A particle in a convex heptagon

The vertices are A(0, 0), B(2, 0), C(8, 4), D(8, 5), E(6, 8), F(1, 7) and G(0, 1). Bound the lowest eigenvalue λ of the continuum −∇² with hard walls.

Bounds are rounded outwards (lower ones down, upper ones up), and mean energies are rounded up. Gaps and errors come from the printed bounds.

Each side has a linear function d that vanishes on it, and a point's distance from it is d/|∇d|.

side | function | length | value at (4, 5) | length/distance
AB | d₁ = y | 2 | 5 | 2/5
BC | d₂ = 3y + 4 − 2x | 2√13 | 11 | 26/11
CD | d₃ = 8 − x | 1 | 4 | 1/4
DE | d₄ = 34 − 3x − 2y | √13 | 12 | 13/12
EF | d₅ = x + 34 − 5y | √26 | 13 | 2
FG | d₆ = 6x + 1 − y | √37 | 20 | 37/20
GA | d₇ = x | 1 | 4 | 1/4

The area is S = 42.5, the perimeter P = 25.9984, and the last column adds up to Q = 8.1970. As 29d₂ + 16d₅ + 7d₆ = 667, the inradius is R ≤ 667/(29√13 + 16√26 + 7√37) ≤ 2.917. With j = 2.4048255… the first zero of J₀, the classical inequalities for convex regions give:

name | inequality | bound
Hersch | λ ≥ (π/2R)² | 0.2899
Makai | λ ≥ (πP/4S)² | 0.2308
Faber–Krahn | λ ≥ πj²/S | 0.4274
Pólya–Szegő | λ ≤ j²Q/2S | 0.5578
Pólya | λ ≤ (πP/2S)² | 0.9234

Next, |∇ψ|² = (1/3)(∂yψ)² + (1/7)(∂xψ − 2∂yψ)² + (2/21)(3∂xψ + ∂yψ)². The longest chords in these directions are (36/5)×(0, 1) (between B and (2, 36/5)), (23/8)×(1, −2) (between F and (31/8, 5/4)) and (45/17)×(3, 1) (between C and (1/17, 23/17)). On a chord t×v, the squared derivative along v costs at least π²/t², so λ ≥ π²(25/3888 + 64/3703 + 578/42525) ≥ 0.3681.

Barta's bound is the infimum of −∇²φ/φ for a positive φ. With φ = d₁^0.2 d₂^0.8 d₃^0.4 d₄^0.6 d₅^0.8 d₆^0.6 d₇^0.4 that ratio is

0.16/d₁² + 2.08/d₂² + 0.24/d₃² + 3.12/d₄² + 4.16/d₅² + 8.88/d₆² + 0.24/d₇² − 0.96/(d₁d₂) + 0.48/(d₁d₄) + 1.6/(d₁d₅) + 0.24/(d₁d₆) − 1.28/(d₂d₃) + 21.76/(d₂d₅) + 14.4/(d₂d₆) + 1.28/(d₂d₇) − 1.44/(d₃d₄) + 0.64/(d₃d₅) + 2.88/(d₃d₆) + 0.32/(d₃d₇) − 6.72/(d₄d₅) + 11.52/(d₄d₆) + 1.44/(d₄d₇) − 10.56/(d₅d₆) − 0.64/(d₅d₇) − 2.88/(d₆d₇).

Exact Bernstein coefficients on 18 triangles show it to be at least 0.34. At (3.8, 4.9), where d = (4.9, 11.1, 4.2, 12.8, 13.3, 18.9, 3.8), it is 0.3412. This bound is below Faber–Krahn's.

Crouzeix–Raviart elements prove λ₂ ≥ 1.00, so Temple's bound is mean − variance/(1.00 − mean). The trial states are d₁d₂d₃d₄d₅d₆d₇ times a polynomial. The mean energy and variance below belong to the polynomial that is best for Temple, and Rayleigh's upper bound has its own.

degree | terms | mean | variance | Temple | Rayleigh | gap/Rayleigh | time
0 | 1 | 0.5174 | 0.0885 | 0.3340 | 0.5174 | 35% | 9 ms
1 | 3 | 0.53654 | 0.0822 | 0.3591 | 0.5174 | 31% | 10 ms
2 | 6 | 0.5278 | 0.0658 | 0.3884 | 0.5028 | 23% | 10 ms
4 | 15 | 0.5187 | 0.0419 | 0.4316 | 0.4986 | 13% | 20 ms
6 | 28 | 0.51372 | 0.0280 | 0.4561 | 0.4976 | 8.3% | 30 ms
8 | 45 | 0.5090 | 0.0202 | 0.4678 | 0.49723 | 5.9% | 40 ms

Lehmann–Goerisch with 961 quintic finite-element functions gives 0.4969912 ≤ λ ≤ 0.4969915. Measured from the latter, Temple's error at degree 8 is about 120 times Rayleigh's. At G, with 170.5°, ψ grows as r^1.06, but these polynomials as r².